The anatomy of a DQG certificate for doublet NiN at 2.7 Å, (13e, 9o)

The bond is stretched from 1.58 to 2.7 Å. H is the Coulomb Hamiltonian of 13 electrons in the 9 natural orbitals of a ²B₁ CASSCF/cc-pVDZ solution, with 11 inner orbitals (7 a₁, 2 b₁, 2 b₂) kept full. This finite model is defined by its integrals in double precision, and its lower bounds say nothing about the continuum.

Orbitals (C2v labels; main atomic weights):
1 (a₁): nonbonding σ; N 2s 70%, Ni 3d 14%
2 (a₁): σ on Ni; Ni 4s 78%, Ni 3d 16%
3 (b₁): Ni 3dπ
4 (a₂): Ni 3dδ
5 (a₁): σ; Ni 3d 52%, N 2p 46%
6 (b₂): π; Ni 3d 52%, N 2p 48%
7 (b₁): N 2pπ
8 (b₂): π*; N 2p 52%, Ni 3d 47%
9 (a₁): σ*; N 2p 49%, Ni 3d 47%

The determinant Φ with occupations |222222100⟩ and unpaired spins up lies at −1560.5562 hartree. E is H's lowest doublet eigenvalue, in millihartree (mEh) from there, and −E will be called the correlation energy. Which spin and symmetry blocks of the D, Q and G conditions carry the lower bound, and which squares hold its slack?

Energy bounds are rounded outwards (lower ones down, upper ones up). The gaps and percentages that follow come from the printed numbers, except the channels' shares in Φ and Ψ, which are rounded to add up to 100%.

⟨H⟩ is linear in the one- and two-electron density matrices (the moments), so its minimum under conditions that every state obeys is a lower bound, here certified in interval arithmetic. The minimizing moments are called the optimum. With annihilators a, occupations n = a†a and their total N, ⟨B†B⟩ ≥ 0 for any linear combination B of monomials aa (D), a†a† (Q) or a†a (G). For aaa (T1) or a†aa (T2), the three-electron terms cancel in ⟨B†B + BB†⟩ ≥ 0. T2′ is ⟨B†B + CC†⟩ ≥ 0, where C is of type a†aa and B adds single annihilators to it. The moments are averaged over the doublet (Φ's and Ψ's below, too), and obey the sum rules ⟨S²⟩ = 3/4 and ⟨X(N − 13)⟩ = 0 for X = 1 or a†a. So the 13 electrons form 24 singlet and 54 triplet pairs, and the 5 holes 4 and 6. The singlet operators are P(p,q) = (a_p↑a_q↓ + a_q↑a_p↓)/√2, P(p,p) = a_p↑a_p↓ and C(p,q) = (a†_p↑a_q↑ + a†_p↓a_q↓)/√2, and the triplets are represented by R(p,q) = a_p↑a_q↑ and M(p,q) = a†_p↑a_q↓. Each condition thus splits into a singlet and a triplet channel, which are matrices with a row for each operator.

Full CI (470 ²B₁ functions) gives a state Ψ with the leading weights |222211111⟩ 0.165, |222222100⟩ 0.143, |222220120⟩ 0.128, |222202102⟩ 0.120, |222200122⟩ 0.109, |222221110⟩ 0.090 and occupations 2.000, 2.000, 1.998, 1.998, 1.057, 1.034, 1.000, 0.968, 0.945. With such a weight, Φ may lie well above the Hartree–Fock determinant, which would make relative gaps look smaller. Ψ proves E ≤ −691.1143 and is numerically exact, so a lower bound's gap to that is its own slack. DQG gives E ≥ −691.821 in 0.2 s, a gap of 0.7067 mEh, or 0.10% of the correlation energy.

The multipliers found write H − L = Σ w B†B, with L the bound and w ≥ 0 in mEh, up to the sum rules and the spin average. So in Φ the squares add up to −L = 691.821 mEh. These are the largest, with the leading terms of each normalized B (all such details are uncertified).
block | terms of B that annihilate Φ | its other terms | w | ⟨B†B⟩ in Φ | product
G singlet A₁ | 0.38 C(5,9) − 0.38 C(6,8) + 0.11 C(2,5) + … | 0.43 C(7,7) − 0.36 C(8,6) + 0.35 C(9,5) − 0.30 C(4,4) − 0.29 C(3,3) + … | 2143 | 0.25 | 536
That is 77% of the sum.

In Ψ they add up to the gap, and the bound would be exact if every B annihilated Ψ. These are the largest there.
block | terms of B that annihilate Φ | its other terms | w | ⟨B†B⟩ in Ψ | product
G triplet A₁ | 0.65 M(1,9) − 0.46 M(2,9) − 0.45 M(2,5) + … | −0.05 M(7,7) + 0.02 M(9,5) + … | 126 | 0.0022 | 0.277
G singlet B₂ | 0.46 C(5,8) − 0.42 C(1,6) + 0.35 C(1,8) + … | −0.39 C(9,6) + 0.25 C(8,5) | 59.1 | 0.00087 | 0.0514
G singlet B₂ | 0.61 C(6,9) + 0.28 C(5,8) − 0.27 C(1,6) + … | −0.52 C(8,5) − 0.24 C(9,6) + … | 20.0 | 0.0020 | 0.0400
G triplet A₁ | 0.70 M(1,9) + 0.51 M(2,9) + 0.43 M(2,5) + … | 0.01 M(8,6) + … | 50.4 | 0.00055 | 0.0277
That is 56% of the sum.

Each channel's share of those two sums, over all its squares before rounding, and the bound without it:
channel | rows | in Φ | in Ψ | E ≥ without it | factor on the gap
D singlet | 45 | 1% | 1% | −691.823 | ×1.00
D triplet | 36 | < 1% | < 1% | −691.821 | ×1.00
Q singlet | 45 | 11% | 9% | −820.2 | ×183
Q triplet | 36 | < 1% | 10% | −693.44 | ×3.29
G singlet | 81 | 88% | 32% | −2617 | ×2725
G triplet | 81 | < 1% | 48% | −692.382 | ×1.79

Without the G singlet, the optimum violates G, for example on orbitals 6 [π], 7 [N 2pπ] and 8 [π*]. Take B₁ = a†₇↑a₈↑ and B₂ = a†₇↑a₆↑.
rounded mean of | Ψ | optimum
B₁†B₁ = (1−n₇↑)n₈↑ = n₈↑ − n₇↑n₈↑ | 0.266 | 0.179
B₂†B₂ = n₆↑(1−n₇↑) = n₆↑ − n₆↑n₇↑ | 0.290 | 0.164
B₁†B₂ = (1 − n₇↑)a†₈↑a₆↑ | 0.111 | −0.328
In the last column the cross term's size exceeds the Cauchy–Schwarz limit √(0.179×0.164) = 0.171. For B = B₁ + B₂, ⟨B†B⟩ = 0.179 + 0.164 − 2×0.328 = −0.313, against 0.778 in Ψ.

Without the Q singlet, the optimum violates Q, for example on orbital 4 [Ni 3dδ]. For B = a†₄↑a†₄↓, B†B = (1−n₄↑)(1−n₄↓) = 1 − n₄↑ − n₄↓ + n₄↑n₄↓ has the rounded mean 0.000 in Ψ, but −0.122 in that optimum.

Without the Q triplet, the optimum violates Q, for example on orbitals 4 [Ni 3dδ] and 5 [σ]. For B = a†₄↑a†₅↑, B†B = (1−n₄↑)(1−n₅↑) = 1 − n₄↑ − n₅↑ + n₄↑n₅↑ has the rounded mean 0.000 in Ψ, but −0.010 in that optimum.

Without the G triplet, the optimum violates G, for example on orbitals 5 [σ] and 6 [π]. Take B₁ = a†₅↑a₅↓ and B₂ = a†₆↑a₆↓.
rounded mean of | Ψ | optimum
B₁†B₁ = (1−n₅↑)n₅↓ = n₅↓ − n₅↑n₅↓ | 0.166 | 0.188
B₂†B₂ = (1−n₆↑)n₆↓ = n₆↓ − n₆↑n₆↓ | 0.166 | −0.019
B₁†B₂ = a†₅↓a₅↑a†₆↑a₆↓ = a†₅↓a†₆↑a₆↓a₅↑ | −0.055 | −0.132
The last column's −0.019 for B₂ is already impossible, and the cross term makes it worse. For B = B₁ + 2B₂, ⟨B†B⟩ = 0.188 − 4×0.019 − 4×0.132 = −0.416, against 0.610 in Ψ.

Dropping a single symmetry block of G gives these lower bounds, and factors on the gap.
symmetry | rows | singlet | triplet
A₁ | 25 | −2617 (×2725) | −692.370 (×1.78)
A₂ | 16 | −691.872 (×1.07) | −691.821 (×1.00)
B₁ | 20 | −691.945 (×1.18) | −691.821 (×1.00)
B₂ | 20 | −692.816 (×2.41) | −691.824 (×1.00)

Adding three-index channels to DQG, one at a time:
added | rows | E ≥ | gap closed | seconds
T1 doublet | 240 | −691.425 | 56% | 0.4
T1 quartet | 84 | −691.816 | 0.7% | 0.2
T2′ doublet | 738 | −691.1454 | 96% | 2.9
T2′ quartet | 324 | −691.636 | 26% | 0.6
all four | 1386 | −691.1454 | 96% | 3.8